Barta bounds for the 4fδ level of NeLi¹²⁺ at R = 1

An electron in ℝ³ has H = −½Δ − 10/r_A − 3/r_B in atomic units, with A and B fixed 1 apart. With ξ = r_A+r_B and η = r_B−r_A, 4fδ is ρ²e^(2iφ)f(ξ)g(η), in cylindrical ρ and φ, where f has no node and g has one node. We enclose its energy E without any integral.

Bounds are rounded outwards (lower ones down, upper ones up). Gaps come from the printed bounds.

For E = −2p², 2r_Ar_B(H−E) acts on fg as the sum of
X = −(ξ²−1)∂² − 6ξ∂ + p²(ξ²−1) − 13ξ and Y = −(1−η²)∂² + 6η∂ + p²(1−η²) − 7η.
X's lowest eigenvalue α and Y's second β grow with p and cancel at 4fδ, so α + β ≥ 0 at some p proves E ≥ −2p². Barta's inequality, applied between the nodes, keeps them within the ranges of Xf/f and Yg/g for trial functions with the right numbers of nodes. These ratios have poles unless Xf and Yg vanish at the nodes.

From below, take p = 1.609, t = (ξ−1)/(ξ+1) in [0,1), and f = (ξ+1)^(1.04) e^(−1.609ξ)h(t). Then Xf/f has the term (3.218×4.04 − 13)ξ ≥ 0.00072, and the rest is −6.4667 − 3.1616t − [t(1−t)²h″ + (3 − 6.356t − 3.08t²)h′]/h. Put h = exp(∫v dt) with v = 0.355. That makes the rest
−7.5317 − 1.0312t + 1.3455t² − 0.1260t³,
whose turning and end values are −7.5317 at t = 0, −7.7371 at 0.41 and −7.3435 at 1. Adding the ξ term's 0.00072, α ≥ −7.737.
Put g = (η−0.288)exp(∫v dη) with v = ℓ + (η−0.288)(0.192 − 0.036η), where ℓ ≈ 0.9421 has the least degree that makes Yg vanish at 0.288. Then Yg/g = 2.5889 − 7η − 2.5889η² − (1−η²)(0.9889 + 0.2869η − 0.0229η² − 0.0146η³ + 0.0013η⁴) + 6η(0.8868 + 0.2024η − 0.036η²) − (−6.1587 − 1.9563η − 0.384η² + 0.072η³), the last bracket coming from differentiating the factor (η−0.288). That is
7.7587 − 0.0096η + 0.0211η² + 0.0135η³ − 0.0242η⁴ − 0.0146η⁵ + 0.0013η⁶,
whose turning and end values are 7.7675 at η = −1, 7.7681 at −0.80, 7.7577 at 0.21, 7.7593 at 0.61 and 7.7463 at 1. So β ≥ 7.746, α + β ≥ 0.009, and E ≥ −2(1.609)² ≥ −5.178. Here and below, coefficients are shown rounded, but each step and value uses the exact ones.

From above, take p = 1.58, and f = (ξ+1)^(1.11) e^(−1.58ξ)h(t). Then Xf/f has the term (3.16×4.11 − 13)ξ ≤ −0.0124, and the rest is −6.838 − 3.452t − [t(1−t)²h″ + (3 − 6.1t − 3.22t²)h′]/h. Put h = exp(∫v dt) with v = 0.37. That makes the rest
−7.948 − 1.332t + 1.465t² − 0.137t³,
whose turning and end values are −7.948 at t = 0, −8.265 at 0.49 and −7.951 at 1. Adding the ξ term's −0.0124, α ≤ −7.96.
Put g = (η−0.29)exp(∫v dη) with v = ℓ + (η−0.29)(0.18 − 0.03η), where ℓ ≈ 0.950 has the least degree that makes Yg vanish at 0.29. Then Yg/g = 2.496 − 7η − 2.496η² − (1−η²)(0.995 + 0.279η − 0.018η² − 0.011η³ + 0.0009η⁴) + 6η(0.898 + 0.189η − 0.03η²) − (−6.191 − 1.960η − 0.36η² + 0.06η³)
= 7.693 + 0.067η + 0.009η² + 0.050η³ − 0.019η⁴ − 0.011η⁵ + 0.0009η⁶,
which runs from 7.577 at η = −1 to 7.789 at 1. So β ≤ 7.79, α + β ≤ −0.17, and E ≤ −2(1.58)² ≤ −4.99.

At p = 1.609, α's floor −7.737 becomes −9.63 without the coefficient 0.355. At p = 1.609, β's floor 7.746 becomes 6.12 with the node 0.288 at 0.238, 6.44 with the node 0.288 at 0.338, 6.28 without the coefficient 0.192 and 7.48 without the coefficient −0.036. Without (ξ+1)^(1.04), Xf/f would fall like −3.346ξ and give no bound.

Tuning p, the nodes and the polynomials in the two exponents, of the listed degrees in t and η, gives these bounds on E. It starts from a fit to the finite-difference results below. The slack is how far the floors lie under α and β at the true p.
degrees | lower | upper | gap/(−E) | slack under α, β | time
0, 1 | −6.17 | −4.51 | 32% | 2, 1 | 30 ms
0, 2 | −5.71 | −4.65 | 21% | 2, 0.1 | 60 ms
1, 3 | −5.171 | −5.082 | 1.7% | 0.02, 0.004 | 80 ms
1, 4 | −5.170 | −5.082 | 1.7% | 0.02, 0.0003 | 80 ms
2, 5 | −5.1653 | −5.1632 | 0.041% | 0.003, 4×10⁻⁵ | 90 ms
3, 7 | −5.16421 | −5.16403 | 0.0035% | 6×10⁻⁵, <10⁻⁶ | 0.1 s
4, 9 | −5.1641894 | −5.1641830 | 0.00012% | 1×10⁻⁵, <10⁻⁶ | 0.1 s

Finite differences, uncertified, give E ≈ −5.16419 and α = −β ≈ −7.757, with g vanishing at η ≈ 0.288.